Intermediate Hamiltonians for an ion with a frozen exponential core

In the continuum in three dimensions, H = −½∇² + V(r) in atomic units, with V(r) = −2/r − 2(1/r + 6)e^(−12r). Bound the lowest level E with ℓ = 0 and with ℓ = 1, by splitting off a solvable Coulomb Hamiltonian H₀ and projecting the rest on N functions. Errors, in brackets, are relative to the binding energy.

Bounds are rounded outwards (lower ones down, upper ones up), and the Sturmians' κ and Z in the safe direction. Errors come from the printed numbers.

Write H = H₀ + W with W > 0. By Cauchy–Schwarz, W ≥ Σ|i⟩(B⁻¹)ᵢⱼ⟨j| for any N functions, where Bᵢⱼ = ⟨i|1/W|j⟩. Bazley takes H₀'s lowest eigenstates, so the levels are bounded below by those of an N×N matrix, but capped at the first level of H₀ that is left out. Ritz's upper bound uses ⟨i|W|j⟩ in place of B⁻¹. Integrals and eigenvalues are enclosed in interval arithmetic, and errors are measured from the middle of a validated node count's interval. The tables give that matrix's lowest eigenvalue, the cap, and the resulting bounds.

For ℓ = 0, −2.673845 < E < −2.673844, and the next level is between −0.5694 and −0.5693. The base potential −4/r leaves W = 2/r + (−2/r − 12)e^(−12r). H₀'s levels begin −8, −2 and −8/9, and its first two reduced radial functions are r e^(−4r) and (1 − 2r)r e^(−2r). In the first, ⟨1/W⟩ ≈ 0.2021692, whose inverse 4.94635 replaces ⟨W⟩ = 5.952. For N = 2, with normalized functions, B ≈ [[0.202169, −0.0654990], [−0.0654990, 0.751398]] and B⁻¹ ≈ [[5.09011, 0.443702], [0.443702, 1.36953]].
N | matrix's lowest | cap | lower | Ritz | lower, next level
1 | −3.054 | −2 | −3.06 (14%) | −2.04 (24%) | −2.00 (251%)
2 | −2.993 | −8/9 | −3.00 (12%) | −2.48 (7.2%) | −0.889 (56%)
3 | −2.978 | −0.5 | −2.98 (11%) | −2.51 (6.1%) | −0.614 (7.8%)
4 | −2.972 | −0.32 | −2.98 (11%) | −2.52 (5.8%) | −0.614 (7.8%)
6 | −2.967 | −8/49 | −2.97 (11%) | −2.53 (5.4%) | −0.613 (7.7%)

Bound Coulomb states are not complete, but the Sturmians Sₙ, which are r e^(−κr) times Laguerre polynomials orthonormal in the weight 1/r, are. With a base −Z/r, they make H₀ + ½κ² diagonal, with entries κ(n + 1) − Z for n = 0, 1, …. Projecting W on Sₙ/r then proves E ≥ −½κ² if that diagonal plus B⁻¹ is positive, and no omitted entry is negative. Any Z ≥ 4 keeps W positive, and Z is taken about as large as the omitted entries allow. The Ritz column uses its own κ, at which −½κ² is its result. For N = 1, κ = 2.371 and Z = 4.73 give the entries −2.359 and 0.012, and B⁻¹ ≈ 2.35955 lifts the first to 0.00055. For N = 2, κ = 2.324 and Z = 6.9 give the entries −4.576, −2.252 and 0.072. Then B ≈ [[0.21772109, 0.013257802], [0.013257802, 0.21829840]], and the sum [[0.0340814, −0.279982], [−0.279982, 2.34589]] has determinant 0.0016.
N | κ | Z | lower | Sturmian Ritz | time
1 | 2.371 | 4.73 | −2.82 (5.5%) | −2.54 (5.0%) | 70 ms
2 | 2.324 | 6.9 | −2.701 (1.0%) | −2.619 (2.1%) | 0.2 s
3 | 2.3154 | 9.2 | −2.6806 (0.25%) | −2.649 (0.93%) | 0.3 s
4 | 2.31342 | 11.5 | −2.6760 (0.081%) | −2.663 (0.41%) | 0.4 s
6 | 2.31262 | 16 | −2.67411 (0.0099%) | −2.6719 (0.073%) | 0.6 s
From below, one Sturmian beats the best result with six bound states.

For ℓ = 1, −0.5011882 < E < −0.5011881, and the next level is between −0.22264 and −0.22263. With the base −4/r, H₀'s levels begin −2, −8/9 and −0.5, and its first two reduced radial functions are r²e^(−2r) and (1 − 2r/3)r²e^(−4r/3). In the first, ⟨1/W⟩ ≈ 0.625532, whose inverse 1.59864 replaces ⟨W⟩ = 507/256 ≈ 1.98047. For N = 2, with normalized functions, B ≈ [[0.625532, −0.220886], [−0.220886, 1.56267]] and B⁻¹ ≈ [[1.68263, 0.237842], [0.237842, 0.673550]].
N | matrix's lowest | cap | lower | Ritz | lower, next level
1 | −0.4014 | −8/9 | −0.889 (77%) | −0.019 (96%) | −0.889 (299%)
2 | −0.50961 | −0.5 | −0.5097 (1.7%) | −0.4933 (1.6%) | −0.500 (125%)
3 | −0.50961 | −0.32 | −0.5097 (1.7%) | −0.4933 (1.6%) | −0.320 (44%)
4 | −0.50957 | −2/9 | −0.5096 (1.7%) | −0.4937 (1.5%) | −0.2257 (1.4%)
6 | −0.509503 | −1/8 | −0.5096 (1.7%) | −0.4942 (1.4%) | −0.2257 (1.4%)
The cap sets the lower bound on E at N = 1.

The deeper base −8/r, tuned for N = 6, has the levels −8, −32/9 and −2. In its lowest state, ⟨1/W⟩ ≈ 0.1045793, whose inverse 9.56212 replaces ⟨W⟩ = 11.77472. For N = 2, with normalized functions, B ≈ [[0.104579, −0.0366602], [−0.0366602, 0.260522]] and B⁻¹ ≈ [[10.0583, 1.41539], [1.41539, 4.03762]].
N | matrix's lowest | cap | lower | Ritz | lower, next level
1 | 1.562 | −32/9 | −3.56 (610%) | 3.78 (854%) | −3.56 (1500%)
2 | −0.3498 | −2 | −2.00 (299%) | −0.266 (47%) | −2.00 (798%)
3 | −0.49583 | −1.28 | −1.280 (155%) | −0.489 (2.4%) | −1.28 (475%)
4 | −0.501889 | −8/9 | −0.889 (77%) | −0.50037 (0.16%) | −0.889 (299%)
6 | −0.5019202 | −0.5 | −0.50193 (0.15%) | −0.50042 (0.15%) | −0.500 (125%)
The cap sets the lower bound on E at N = 1, 2, 3 and 4.

With Sturmians, the entries are κ(n + 2) − Z. For N = 1, κ = 1.34 and Z = 4 give the entries −1.32 and 0.02, and B⁻¹ ≈ 1.99298 lifts the first to 0.67. For N = 2, κ = 1.00135 and Z = 4 give the entries −1.9973, −0.99595 and 0.0054. Then B ≈ [[0.50067150, 0.0011375734], [0.0011375734, 0.50194445]], and the sum [[0.00002789, −0.004527], [−0.004527, 0.9963]] has determinant 7.3×10⁻⁶.
N | κ | Z | lower | Sturmian Ritz | time
1 | 1.34 | 4 | −0.898 (79%) | −0.501134 (0.011%) | 80 ms
2 | 1.00135 | 4 | −0.50136 (0.034%) | −0.501141 (0.0094%) | 0.2 s
3 | 1.001258 | 5 | −0.501259 (0.014%) | −0.501148 (0.0080%) | 0.3 s
4 | 1.001227 | 6 | −0.501228 (0.0080%) | −0.501154 (0.0068%) | 0.4 s
6 | 1.001203 | 8 | −0.501204 (0.0032%) | −0.501164 (0.0048%) | 0.5 s
From below, two Sturmians beat the best result with six bound states.